Grand potential of free fermions on the body-centred cubic lattice with second neighbours at T = 1

The infinite body-centred cubic lattice with second neighbours has a site at each integer (r₁,r₂,r₃). Bonds join sites that differ by (1,0,0), (0,1,0), (0,0,1), (1,1,0), (1,0,1), (0,1,1) or (1,1,1). Spinless fermions hop with the one-particle matrix h, whose elements are −1 on every bond, at zero chemical potential. With Boltzmann's constant 1, bound W = −T ln 2 − Ω, where Ω is the grand potential per site.

Bounds are rounded outwards (lower ones down, upper ones up), and the gaps between them come from the printed numbers.

Over h's eigenvalues ε, Ω = ⟨ε⟩/2 − T⟨ln 2cosh(ε/2T)⟩. So W is the mean of g(x) = ln cosh((1/2)√x) over the spectrum of x = h². As a sum of T ln(1 + x/ν²) over Matsubara frequencies ν, g has derivatives of alternating sign. The largest absolute row sum of h is 14, so x ≤ 196.

Summing the squares in a row of hᵏ gives the diagonal of h²ᵏ.
h²: 14×1² = 14; h⁴: 14² + 8×6² + 18×4² + 24×2² + 14×1² = 882; h⁶: 72² + 14×63² + 12×30² + 32×24² + 6×12² + 48×9² + 48×3² + 14×1² = 95180.

For k = 0, 1, …, the moments mₖ = ⟨xᵏ⟩ begin 1, 14, 882, 95180, 12389650, 1767391164, 266718438756, 41849031952728. The means of (196 − x)xᵏ begin 182, 1862, 77692, 6265630, 660980236, 79690229388.

A Gauss, Radau or Lobatto rule replaces the spectrum by a few weighted nodes with the same moments up to order K, fixing none, one or both ends of x's range as nodes. The others are the roots of a polynomial that is orthogonal under the weight which vanishes at those ends. The rule integrates a Hermite interpolant of g, whose remainder has one sign, so rules with a node at 0 give lower bounds and the others upper bounds.
K = 1: Lobatto gives (13/14) g(0) + (1/14) g(196), so W ≥ 0.450.
   Gauss gives g(14), so W ≤ 1.202.
K = 2: Radau gives (7/9) g(0) + (2/9) g(63), so W ≥ 0.727.
   Radau gives (338/345) g(133/13) + (7/345) g(196) ≈ 0.927 + 0.128, so W ≤ 1.055.
K = 3: Lobatto gives 0.70089 g(0) + 0.28926 g(41.73) + 0.0098502 g(196) ≈ 0 + 0.734 + 0.062, so W ≥ 0.796.
   Gauss, from the roots of 343x² − 41416x + 277298, gives 0.9354 g(7.115) + 0.06464 g(113.6) ≈ 0.662 + 0.300, so W ≤ 0.962.
K = 4: Radau, from the roots of 138649x² − 22376585x + 467109725, gives 0.5911 g(0) + 0.37383 g(24.635) + 0.035030 g(136.75) ≈ 0 + 0.6712 + 0.1805, so W ≥ 0.851.
   Radau, from the roots of x² − 93.291x + 527.56, gives 0.9088 g(6.047) + 0.08623 g(87.24) + 0.005009 g(196) ≈ 0.562 + 0.343 + 0.032, so W ≤ 0.937.

Gaps are relative to the last row's midpoint, W ≈ 0.898, and some odd K are skipped.
K | W ≥ | W ≤ | gap/W
5 | 0.870 | 0.918 | 5.3%
6 | 0.883 | 0.911 | 3.1%
7 | 0.889 | 0.905 | 1.8%
8 | 0.8932 | 0.9019 | 0.97%
10 | 0.8964 | 0.8994 | 0.33%
12 | 0.8974 | 0.8985 | 0.12%
14 | 0.89777 | 0.89815 | 0.042%
These rules and 14 exact moments took 0.2 s. The high-temperature series begins 7/4 − 147/32 + 4759/144 − 3008915/9216 ≈ −296.3, with growing terms. Over a range of T, K = 8 gives:
T | W ≥ | W ≤
4 | 0.386203 | 0.386204
2 | 0.63129 | 0.63149
1 | 0.8932 | 0.9019
1/2 | 1.091 | 1.145
1/4 | 1.199 | 1.308

Now reverse the hopping's sign on the (0,1,0) and (1,1,1) bonds.
h²: 14×1² = 14; h⁴: 14² + 10×4² + 32×2² + 14×1² = 498; h⁶: 12×39² + 24² + 4×18² + 2×15² + 22×12² + 16×9² + 8×6² + 80×3² + 14×1² = 26060.
The moments become 1, 14, 498, 26060, 1691410, 123947964, …, first differing at m₂. With the same K for both models, it takes K = 4 to prove that this lowers Ω, by W ≥ 0.973 against the old bound, W ≤ 0.937.